Sharing the field among bonds: the XYZ model in a field on an infinite chain of period three

Each site has a spin ½ with Pauli matrices X, Y, Z, and a string is a product of these. H is the sum of h over all shifts of the site numbers by multiples of 3. Enclose the ground-state energy per cell, e₀, for
  (a) h = 2X₁X₂ − Y₁Y₂ − 2X₂X₃ − Y₂Y₃ + 2X₃X₄ − Y₃Y₄ − 4Z₁ − 8Z₂ − 8Z₃
  (b) h = −2X₁X₂ + Z₁Z₂ − 5X₂X₃ − 2Y₂Y₃ − 2X₃X₄ + Z₃Z₄ − 2Z₁ − 8Z₂ − 8Z₃
  (c) h = −3X₁X₂ − Y₁Y₂ − 3X₂X₃ − 2Y₂Y₃ − 5X₃X₄ − Y₃Y₄ + Z₃Z₄ − 8Z₁ − 4Z₂ − 3Z₃
  (d) h = −3X₁X₂ + Y₁Y₂ − Z₁Z₂ − 2X₂X₃ − 2X₃X₄ + Y₃Y₄ + 2Z₃Z₄ − 3Z₁ − 3Z₂ − 3Z₃

Bounds are rounded outwards (lower ones down, upper ones up). Percentages come from the rounded numbers as printed.

(a) Giving each term its own lowest eigenvalue, e₀ ≥ −29. On one bond, ZZ = q = ±1 is conserved, so YY = −qXX and the second Z is q times the first. That leaves two anticommuting strings, so xXX + yYY + zZZ with fields −b and −b′ has the lowest level qz − √((x − qy)² + (b + qb′)²), listed below for q = 1 and then −1. Each site's field may be divided among its bonds so as to raise the total. Split h, up to shifts, into the left sides of
  2X₁X₂ − Y₁Y₂ − 2Z₁ − (13/2)Z₂ ≥ min(−√(3² + (17/2)²), −√(1² + (9/2)²)) = −5√13/2
  −2X₂X₃ − Y₂Y₃ − (3/2)Z₂ − (3/2)Z₃ ≥ min(−√(1² + 3²), −√(3² + 0²)) = −√10
  2X₃X₄ − Y₃Y₄ − (13/2)Z₃ − 2Z₄ ≥ −5√13/2
So e₀ ≥ −√10 − 5√13 ≥ −21.1901.

For an upper bound, take the state (unnormalized, with Z = 1 on ↑), repeated every three sites:
  7|↑↑↑⟩ − |↑↓↓⟩ − |↓↓↑⟩ on sites 3, 4 and 5, with ⟨X₃⟩ = ⟨Y₃⟩ = ⟨X₅⟩ = ⟨Y₅⟩ = 0, ⟨Z₃⟩ = ⟨Z₅⟩ = 49/51, ⟨Z₄⟩ = 47/51, ⟨X₃X₄⟩ = ⟨X₄X₅⟩ = −14/51, ⟨Y₃Y₄⟩ = ⟨Y₄Y₅⟩ = 14/51
A term's mean is the product of its parts' means in the blocks. This gives ⟨h⟩ = 2·(−14/51) − 14/51 + 2·(−14/51) − 14/51 − 4·(47/51) − 8·(49/51) − 8·(49/51) = −352/17 ≤ −20.7058.

Hence −21.1901 ≤ e₀ ≤ −20.7058, a gap of 2.3% of the trial energy's depth below the spectrum's mean (at 0). A ring of 12 sites gives −20.772 (uncertified).

(b) Term by term, e₀ ≥ −31. Split h, up to shifts, into the left sides of
  −2X₁X₂ + Z₁Z₂ − Z₁ − (9/2)Z₂ ≥ min(1 − √(2² + (11/2)²), −1 − √(2² + (7/2)²)) = −1 − √65/2
  −5X₂X₃ − 2Y₂Y₃ − (7/2)Z₂ − 3Z₃ ≥ min(−√(3² + (13/2)²), −√(7² + (1/2)²)) = −√205/2
  −2X₃X₄ + Z₃Z₄ − 5Z₃ − Z₄ ≥ min(1 − √(2² + 6²), −1 − √(2² + 4²)) = −1 − 2√5
So e₀ ≥ −2 − 2√5 − √65/2 − √205/2 ≥ −17.6622.

For an upper bound, take these blocks side by side, repeated every three sites:
  |↑⟩ + |↓⟩ on site 1, with ⟨X₁⟩ = 1, ⟨Z₁⟩ = 0
  7|↑↑⟩ + 2|↑↓⟩ + 2|↓↑⟩ + |↓↓⟩ on sites 2 and 3, with ⟨X₂⟩ = ⟨X₃⟩ = 16/29, ⟨Z₂⟩ = ⟨Z₃⟩ = 24/29, ⟨X₂X₃⟩ = 11/29, ⟨Y₂Y₃⟩ = −3/29
This gives ⟨h⟩ = −2·(16/29) − 5·(11/29) − 2·(−3/29) − 2·(16/29) − 8·(24/29) − 8·(24/29) = −497/29 ≤ −17.1379.

Hence −17.6622 ≤ e₀ ≤ −17.1379, a gap of 3.1% of the trial energy's depth below the spectrum's mean (at 0). A ring of 12 sites gives −17.251.

(c) Term by term, e₀ ≥ −31. Split h, up to shifts, into the left sides of
  −3X₁X₂ − Y₁Y₂ − 2Z₁ − (3/2)Z₂ ≥ min(−√(2² + (7/2)²), −√(4² + (1/2)²)) = −√65/2
  −3X₂X₃ − 2Y₂Y₃ − (5/2)Z₂ − Z₃ ≥ min(−√(1² + (7/2)²), −√(5² + (3/2)²)) = −√109/2
  −5X₃X₄ − Y₃Y₄ + Z₃Z₄ − 2Z₃ − 6Z₄ ≥ min(1 − √(4² + 8²), −1 − √(6² + 4²)) = −1 − 2√13
So e₀ ≥ −1 − 2√13 − √65/2 − √109/2 ≥ −17.4624.

For an upper bound, take these blocks side by side, repeated every three sites:
  5|↑⟩ + 2|↓⟩ on site 1, with ⟨X₁⟩ = 20/29, ⟨Y₁⟩ = 0, ⟨Z₁⟩ = 21/29
  4|↑↑⟩ + 3|↑↓⟩ + 2|↓↑⟩ + |↓↓⟩ on sites 2 and 3, with ⟨X₂⟩ = 11/15, ⟨Y₂⟩ = ⟨Y₃⟩ = 0, ⟨Z₂⟩ = ⟨X₂X₃⟩ = 2/3, ⟨X₃⟩ = 14/15, ⟨Z₃⟩ = 1/3, ⟨Y₂Y₃⟩ = 2/15
This gives ⟨h⟩ = −3·(20/29)·(11/15) − 3·(2/3) − 2·(2/15) − 5·(14/15)·(20/29) + (1/3)·(21/29) − 8·(21/29) − 4·(2/3) − 3·(1/3) = −2352/145 ≤ −16.2206.

Hence −17.4624 ≤ e₀ ≤ −16.2206, a gap of 7.7% of the trial energy's depth below the spectrum's mean (at 0). A ring of 12 sites gives −16.324.

(d) Term by term, e₀ ≥ −21. Split h, up to shifts, into the left sides of
  −3X₁X₂ + Y₁Y₂ − Z₁Z₂ − Z₁ − (5/2)Z₂ ≥ min(−1 − √(4² + (7/2)²), 1 − √(2² + (3/2)²)) = −1 − √113/2
  −2X₂X₃ − (1/2)Z₂ − Z₃ ≥ min(−√(2² + (3/2)²), −√(2² + (1/2)²)) = −5/2
  −2X₃X₄ + Y₃Y₄ + 2Z₃Z₄ − 2Z₃ − 2Z₄ ≥ min(2 − √(3² + 4²), −2 − √(1² + 0²)) = −3
So e₀ ≥ −13/2 − √113/2 ≥ −11.8151.

For an upper bound, start from the state with Z₁ = Z₂ = Z₃ = 1, repeated every three sites. With c = cos θ and s = sin θ, U = exp(iθG/2) has U†PU = cP + i·sPG if P anticommutes with G. Apply U, with all its repeats, in turn for
  G = X₁Y₂, c₁ = 21/29, s₁ = −20/29
  G = Y₃X₄, c₂ = 12/13, s₂ = −5/13
  G = X₂Y₃, c₃ = 24/25, s₃ = −7/25
Only products of the fixed strings have nonzero means in the starting state, so ⟨X₁X₂⟩ = −s₁ = 20/29, ⟨Y₁Y₂⟩ = s₁c₂c₃ = −1152/1885, ⟨Z₁Z₂⟩ = ⟨Z₃⟩ = c₂c₃ = 288/325, ⟨X₂X₃⟩ = −c₂s₃ = 84/325, ⟨X₃X₄⟩ = −s₂c₃ = 24/65, ⟨Y₃Y₄⟩ = c₁s₂ = −105/377, ⟨Z₃Z₄⟩ = ⟨Z₂⟩ = c₁c₃ = 504/725, ⟨Z₁⟩ = c₁c₂ = 252/377. This gives ⟨h⟩ = −3·(20/29) − 1152/1885 − 288/325 − 2·(84/325) − 2·(24/65) − 105/377 + 2·(504/725) − 3·(252/377) − 3·(504/725) − 3·(288/325) ≤ −10.4590.

Hence −11.8151 ≤ e₀ ≤ −10.4590, a gap of 13% of the trial energy's depth below the spectrum's mean (at 0). A ring of 12 sites gives −10.589.